Ground state of 4 particles with the logarithmic repulsion −ln r in a 2D harmonic trap

4 identical classical particles move in 2 dimensions, each with the energy U = ρ²/2 at distance ρ from the centre. Each of the 6 pairs adds v = −ln r, with r the straight-line distance. Enclose the lowest energy E₀ over all configurations.

Bounds are rounded outwards (lower ones down, upper ones up). Gaps come from the printed bounds.

The tangent in r² at r = 2.01 gives v ≥ −0.19814 − 0.12376r² (rounded outwards). As Σ_pairs r² ≤ 4 Σρ², each particle is left with U − 0.49504ρ² ≥ 0, and E₀ ≥ −1.189. A regular 4-gon at ρ = 1.22 has the distances 1.725, 2.44. Unrounded, they give v = −0.545424, −0.891998, with U = 0.7442, so E₀ ≤ −0.98889.

The best of 600 numerical descents (4 mirror lines), with its particles grouped by ρ, and with distances and energies from the unrounded positions:
particles | ρ | azimuths φ (°) | nearest r | ΣU | Σv within
4 | 1.225 | 0 90 180 270 | 1.732 | 3.00000 | −3.98898
The total, verified and rounded up, gives E₀ ≤ −0.98898.

Let K(x, x′) = Σ_m K_m(ρ, ρ′) cos m(φ − φ′). If each K_m is a positive semidefinite form in a few functions of ρ, then Σ_ij K, with i = j included, is a sum of squares. Subtracting it and sharing the one-body terms among the pairs gives E₀ ≥ 6 min [v − 2K(x, x′) + W(x) + W(x′)] with W = [U − K(x, x)]/3. With functions adapted to the trial configuration above, a semidefinite program picks K at sampled positions, and the minimum is then bounded rigorously on small cells, and far out by the growth of U. Its dual, the relaxed optimum, is a pair distribution that no configuration need have. The table gives its (uncertified) particle count and mean ρ. Gaps are relative to 4a|v′(a)| = 4.00, with a = 1.73 the median nearest distance.
functions for m = 0, 1, … | relaxed optimum | lower bound | gap | seconds
2 1 | 4 at 1.22 | −1.159 | 4.3% | 4.4
3 1 1 | 4 at 1.2 | −1.0016 | 0.32% | 4.1
4 2 2 1 1 | 4 at 1.22 | −0.98914 | 0.0040% | 4.3

A harmonic costs nothing on a thin ring where its own sum vanishes. On the trial's largest row, the unrounded angles give Σ_ij cos m(φ − φ′) = 0, 0, 0, 16 for m = 1 to 4. Most of the best kernel's gap of 0.00016 is lost in passing from sampled positions to whole cells.

In all, −0.98914 ≤ E₀ ≤ −0.98898, a gap of 0.0040% against the tangent's 5.0%.